Diamagnetism and the Landau bound combined

(a) A particle in the plane has H = Π² + V, where Π = p − A and ħ = 2m = 1. The field curl A is B = 9r/2 + 6, and V = r⁴ − r². Enclose its lowest energy E₀ over all angular momenta.
(b) As in (a), with V = 4r⁴ − r².

Bounds are rounded outwards (lower ones down, upper ones up). Gaps and percentages come from the rounded numbers as printed.

(a) As [Π₁, Π₂] = iB, Π² − B is a square. By the diamagnetic inequality also Π² ≥ div W − W² for any radial field W, with div W = W′ + W/r. Mixing them in shares θ and 1 − θ gives H ≥ U = V + θB + (1 − θ)(div W − W²).

θ = 1 has U = r⁴ − r² + 9r/2 + 6, and
  U − 6 = r⁴ − r² + 9r/2 = r(r − 3/2)²(r + 2) + r³ + 11r²/4 ≥ 0
so E₀ ≥ 6.

θ = 0 with W = r²/2 + 1/2 has
  U = r⁴ − r² + (−r⁴/4 − r²/2 + 3r/2 − 1/4 + 1/(2r)) = 3r⁴/4 − 3r²/2 + 3r/2 − 1/4 + 1/(2r)
  r(U − 2/3) = 3r⁵/4 − 3r³/2 + 3r²/2 − 11r/12 + 1/2 = (r − 1)²(3r³/4 + 7r²/6 + r/12 + 1/2) + r⁴/3 ≥ 0
so E₀ ≥ 2/3 > 0.666.

θ = 9/10 with W = 9r/2 + 1 has
  U = r⁴ − r² + (9/10)(9r/2 + 6) + (1/10)(−81r²/4 − 9r + 8 + 1/r) = r⁴ − 121r²/40 + 63r/20 + 31/5 + 1/(10r)
  r(U − 115/16) = r⁵ − 121r³/40 + 63r²/20 − 79r/80 + 1/10 = (r − 1/4)²[r(r − 1)² + (5/2)(r − 4/5)²] + 13r³/80 + 3r²/160 ≥ 0
so E₀ ≥ 115/16 > 7.187.

Upper bound. Take A azimuthal, of size 3r²/2 + 3r. Radial states see the potential 13r⁴/4 + 9r³ + 8r². The state ψ = e^(−a²r²/2) has ⟨rⁿ⁺²⟩/⟨rⁿ⟩ = (n + 2)/(2a²) and ⟨r⟩ = √π/(2a), and kinetic energy a². So ⟨H⟩ = a² + 13/(2a⁴) + 27√π/(4a³) + 8/a², which has a minimum near a = 2.10, and a = 17/8 gives E₀ ≤ 289/64 + 26624/83521 + 3456√π/4913 + 512/289 < 7.853.

So 7.187 ≤ E₀ ≤ 7.853, a gap of 8.4% of ⟨Π²⟩ (7.96). Numerically (uncertified) E₀ ≈ 7.8335. On the same scale the lower bounds 6.000, 0.666 and 7.187 miss it by 23%, 90% and 8.1%, and the upper by 0.24%.

(b) θ = 1 has U = 4r⁴ − r² + 9r/2 + 6, and
  U − 6 = 4r⁴ − r² + 9r/2 = r(r − 1)²(4r + 9/2) + 7r³/2 + 4r² ≥ 0
so E₀ ≥ 6.

θ = 0 with W = r²/2 + 3r/2 has
  U = 4r⁴ − r² + (−r⁴/4 − 3r³/2 − 9r²/4 + 3r/2 + 3) = 15r⁴/4 − 3r³/2 − 13r²/4 + 3r/2 + 3
  U − 14/5 = 15r⁴/4 − 3r³/2 − 13r²/4 + 3r/2 + 1/5 = r(r − 7/10)²(15r/4 + 15/4) + (13/80)(r − 27/26)² + 103/4160 ≥ 0
so E₀ ≥ 14/5 = 2.8.

θ = 9/10 with W = 20r/3 + 1/3 has
  U = 4r⁴ − r² + (9/10)(9r/2 + 6) + (1/10)(−400r²/9 − 40r/9 + 119/9 + 1/(3r)) = 4r⁴ − 49r²/9 + 649r/180 + 121/18 + 1/(30r)
  r(U − 73/10) = 4r⁵ − 49r³/9 + 649r²/180 − 26r/45 + 1/30 = (r − 2/3)²[(1849/480)(r − 6/43)² + 4r³ + 13r²/15] + 59r⁴/96 + 13r³/90 ≥ 0
so E₀ ≥ 73/10 = 7.3.

Upper bound. Take A azimuthal, of size 3r²/2 + 3r. Radial states see the potential 25r⁴/4 + 9r³ + 8r². The state ψ = e^(−a²r²/2) has ⟨rⁿ⁺²⟩/⟨rⁿ⟩ = (n + 2)/(2a²) and ⟨r⟩ = √π/(2a), and kinetic energy a². So ⟨H⟩ = a² + 25/(2a⁴) + 27√π/(4a³) + 8/a², which has a minimum near a = 2.16, and a = 11/5 gives E₀ ≤ 121/25 + 15625/29282 + 3375√π/5324 + 200/121 < 8.151.

So 7.300 ≤ E₀ ≤ 8.151, a gap of 11% of ⟨Π²⟩ (7.97). Numerically (uncertified) E₀ ≈ 8.1177. On the same scale the lower bounds 6.000, 2.800 and 7.300 miss it by 27%, 67% and 10%, and the upper by 0.42%.